Casimir bounds for Cr₇Ni₄ as an open chain of 11

Sites 1…5, 7, 8 are Cr³⁺ (s = 3/2); sites 6, 9, 10, 11 are Ni²⁺ (s = 1). H = Σ J Sᵢ·Sⱼ over 10 bonds (model values, cm⁻¹):
J = 16 on 5–6, 6–7, 8–9
J = 12 on 3–4
J = 8 on 9–10, 10–11
J = 6 on 1–2, 2–3, 4–5, 7–8
Bound E₀, the lowest of its 1,327,104 energies, by splitting H into solvable pieces.

Bounds are rounded outwards (lower ones down, upper ones up). Gaps, the slack and its shares come from the printed numbers.

If H is a sum of pieces, E₀ is at least the sum of their lowest eigenvalues. S(A) sums the spins on the sites A, so S(A)² = Σ s(s+1) + 2Σ Sᵢ·Sⱼ. Two such spins of sizes a and b, coupled to c (written a ⊗ b → c), have S(A)·S(B) = [c(c+1) − a(a+1) − b(b+1)]/2.

Minimizing each bond, E₀ ≥ −4×6×(3/2)×(3/2 + 1) − 12×(3/2)×(3/2 + 1) − 3×16×1×(3/2 + 1) − 2×8×1×(1 + 1) = −287. That would need S₂·S(1,3) = −2×3.75 = −7.5, below its minimum −6.

A star is a site with some of its neighbours. A linear program shares the couplings among stars:
  6 S₂·S(1,3) ≥ −6×(3/2)×(3 + 1) = −36
  6 S₄·S(3,5) ≥ −6×(3/2)×(3 + 1) = −36
  16 S₆·S(5,7) ≥ −16×1×(3 + 1) = −64
  6 S₈·S(7,9) ≥ −6×(3/2)×(5/2 + 1) = −31.5
  8 S₁₀·S(9,11) ≥ −8×1×(2 + 1) = −24
  6 S₃·S₄ ≥ −6×(3/2)×(3/2 + 1) = −22.5
  10 S₈·S₉ ≥ −10×1×(3/2 + 1) = −25
Pairs in several pieces get their full J: 2×6 = 12 on 3–4; 10 + 6 = 16 on 8–9. So E₀ ≥ −36 − 36 − 64 − 31.5 − 24 − 22.5 − 25 = −239.

Any state's mean energy bounds E₀ from above. A collinear state with 2, 4, 6, 8, 10 down satisfies every bond and gives −27 − 3×24 − 4×13.5 − 2×8 = −169. In a coupled state Sᵢ acts as gᵢS(A) (projection theorem), with g = 1 at first. Joining A to B adds the energy K times the product S(A)·S(B), where K = Σ J gᵢgⱼ over the bonds between them:
  S₁₀ with S₁₁, 1 ⊗ 1 → 0: product (0 − 2 − 2)/2 = −2, K = 8, energy −16.
  S₈ with S₉, 3/2 ⊗ 1 → 1/2: product (0.75 − 3.75 − 2)/2 = −2.5, K = 16, energy −40; g scales by (3.75 − 2.5)/0.75 = 5/3 and −2/3.
  S₇ with S(8,9), 3/2 ⊗ 1/2 → 1: product (2 − 3.75 − 0.75)/2 = −1.25, K = 6×(5/3) = 10, energy −12.5; g scales by (3.75 − 1.25)/2 = 5/4 and −1/4.
  S₅ with S(7,8,9), 3/2 ⊗ 1 → 5/2: product (8.75 − 3.75 − 2)/2 = 1.5, K = 0, energy 0; g scales by (3.75 + 1.5)/8.75 = 3/5 and 2/5.
  S(5,7,8,9) with S₆, 5/2 ⊗ 1 → 3/2: product (3.75 − 8.75 − 2)/2 = −3.5, K = 16×(3/5) + 16×(1/2) = 17.6, energy −61.6; g scales by (8.75 − 3.5)/3.75 = 7/5 and −2/5.
  S₃ with S(5…9), 3/2 ⊗ 3/2 → 3: product (12 − 3.75 − 3.75)/2 = 2.25, K = 0, energy 0; g scales by 1/2 and 1/2.
  S(3,5…9) with S₄, 3 ⊗ 3/2 → 3/2: product (3.75 − 12 − 3.75)/2 = −6, K = 12×(1/2) + 6×(21/50) = 8.52, energy −51.12; g scales by (12 − 6)/3.75 = 8/5 and −3/5.
  S₁ with S(3…9), 3/2 ⊗ 3/2 → 3: product (12 − 3.75 − 3.75)/2 = 2.25, K = 0, energy 0; g scales by 1/2 and 1/2.
  S(1,3…9) with S₂, 3 ⊗ 3/2 → 3/2: product (3.75 − 12 − 3.75)/2 = −6, K = 6×(1/2) + 6×(2/5) = 5.4, energy −32.4.
So E₀ ≤ −16 − 40 − 12.5 − 61.6 − 51.12 − 32.4 = −213.62, with S = 3/2 carried by S(1…9).

method | certified E₀ | relative gap to −223.28
10 bonds | ≥ −287.00 | 29%
+ 9 stars | ≥ −239.00 | 7.0%
+ mixtures of S(A)², S(B)², S(A)·S(B) on pairs, ≤ 6 connected sites, stars or bicliques (0.2 s) | ≥ −239.00 | 7.0%
SDP, ⟨O†O⟩ ≥ 0 for O linear in the spins (55 moments, <0.1 s) | ≥ −298.46 | 34%
SDP, O quadratic (1595 moments, 2 s) | ≥ −224.82 | 0.69%
collinear | ≤ −169.00 | 24%
coupled | ≤ −213.62 | 4.3%
matrix-product state (80 multiplets kept, S = 3/2, 1 s) | ≤ −223.28 | 0

Uncertified ⟨Sᵢ·Sⱼ⟩ in the matrix-product state (coupled state in brackets): −3.23 (−3.00) on 1–2, −2.46 (−2.40) on 2–3, −3.15 (−3.00) on 3–4, −2.50 (−2.52) on 4–5, −1.96 (−2.10) on 5–6, −1.96 (−1.75) on 6–7, −2.58 (−2.08) on 7–8, −2.28 (−2.50) on 8–9, −0.93 (0.00) on 9–10, −1.78 (−2.00) on 10–11. The last split's slack, −223.28 + 239 = 15.72, divides among its pieces by how far their means in that state (from unrounded correlations) exceed their minima:
piece | mean | minimum | share
6 S₃·S₄ | −18.9 | −22.5 | 23%
6 S₈·S(7,9) | −29.2 | −31.5 | 15%
8 S₁₀·S(9,11) | −21.7 | −24 | 15%
10 S₈·S₉ | −22.84 | −25 | 14%
6 S₄·S(3,5) | −33.9 | −36 | 13%
6 S₂·S(1,3) | −34.16 | −36 | 12%
16 S₆·S(5,7) | −62.6 | −64 | 9%
Rounding makes the shares total 101%.